Stark shift of 2-cyanophenol at 8 kV/cm

Treat 2-cyanophenol (SMILES N#Cc1ccccc1O), with the dihedral C(also bonded to C and C)–C–O–H near 0°, as a rigid rotor with principal axes a, b and c, ignoring nuclear spin and any torsion or inversion (whose tunnelling can average away a component of a real dipole). Its calculated dipole (B3LYP/def2-SVPD) is 3.57 D along the a axis and 0.21 D along the b axis. With no angular momentum about the field, a state is a function of the field's direction n = (x, y, z) in the frame (a, b, c). In GHz, with its rounded rotational constants, a coupling of 0.5034 per D·kV/cm and L = −i n×∇ on the unit sphere,

H = 3.03 L_x² + 1.5 L_y² + L_z² − 14.4x − 0.8y.

Bound its lowest eigenvalue E, and how well 8 kV/cm orients the dipole. All claims are about this model, not about experiment.

Bounds, including derived ones and any figure marked "at least", are rounded outwards (lower ones down, upper ones up), and the field term's minimum is rounded down. Gaps and percentages come from the printed bounds.

The field term alone gives E ≥ −14.4223. To use the kinetic energy, take Barta's bound E ≥ min Hψ/ψ with ψ = exp(k·n). The linear part of this local energy is (2.5k_x − 14.4)x + (4.03k_y − 0.8)y, when k_z = 0, and the rest is −3.03(n×k)_x² − 1.5(n×k)_y² − (n×k)_z². Cancelling the linear part, with k ≈ (5.76, 0.199, 0), proves E ≥ −49.9, worse than before. The better choice k = (2, 0.09, 0) has

Hψ/ψ ≈ −9.4x − 0.4373y − 0.0081x² + 0.36xy − 4y² − 6.0245z².

Add 6.025(x² + y² + z² − 1), which is zero, and complete the squares:

6.017(x + 0.02992y − 0.7811)² + 2.02(y − 0.03864)² + 0.000457z² − 9.6993.

Done in exact fractions, this gives E ≥ −9.700.

From above, k = (2.4, 0.1, 0) has |⟨n⟩| = coth 2|k| − 1/(2|k|) = 0.791982, with |k| = 2.40208, and energy (0.791982/2.40208)(1.25·2.4² + 2.015·0.1² − 14.4·2.4 − 0.8·0.1). Hence E ≤ −9.040.

For a convergent ladder, keep the spherical harmonics up to J, and within the rest replace the field term by its minimum, about −14.4223. That lowers H and leaves only shell J + 1 coupled; higher shells lie above 1(J + 2)(J + 3) − 14.4223. At J = 0 the coupled levels solve E = −14.4²/[3(−11.92 − E)] − 0.8²/[3(−10.39 − E)], the rest of shell 1 lies at −9.89, and the bound is the least of all these.

J | lower | Ritz (upper) | gap/|E| | time
0 | −17 | 0 | 188% | 5 ms
1 | −12.7 | −7.1 | 62% | 4 ms
2 | −9.55 | −8.79 | 8.4% | 6 ms
3 | −9.084 | −9.045 | 0.43% | 6 ms
4 | −9.0669 | −9.0656 | 0.014% | 8 ms
5 | −9.066473 | −9.066449 | 0.00026% | 9 ms
6 | −9.0664670 | −9.0664666 | 4.4×10⁻⁶% | 10 ms

So the exponentials miss E by 7.0% from below and 0.29% from above, and the ladder passes them at J = 2 and J = 3. Second-order perturbation theory, −(14.4²/2.5 + 0.8²/4.03)/3 = −27.7, is too low by at least 18. Harmonic libration about the field, with quanta 5.371 and 6.588, gives half their sum less 14.4223, or −8.443, too high by at least 0.62. Taken alone, the dipole along a gives [−9.0524, −9.0523] and the dipole along b gives [−0.052458, −0.052457]; their sum is too low by at least 0.038.

E is concave in the field, and its slope against the relative field is −√(14.4² + 0.8²)⟨cos⟩, for the angle between dipole and field. At 7.92 and 8.08 kV/cm it is at least −8.9524 and −9.1807, against at most −9.06646 midway. So (−8.9524 + 9.06646)/0.01 ≤ √(14.4² + 0.8²)⟨cos⟩ ≤ (−9.06646 + 9.1807)/0.01, and for 2-cyanophenol ⟨cos⟩ lies in [0.7908, 0.7922]. The last Ritz state has ⟨n⟩ = (0.791, 0.035, 0), uncertified, for a dipole along (0.998, 0.055, 0). The next eigenvalue of this H, 2.5 above E without a field, lies in [−1.793181, −1.793174] by the last row's matrices, which is 7.27328 to 7.27330 above it.

Gaps and ratios use the printed bounds unless stated. Intermediate decimals and uncertified values are each rounded from full precision. The comparisons with E use the table's best bounds, which are tighter than the worked exponentials'.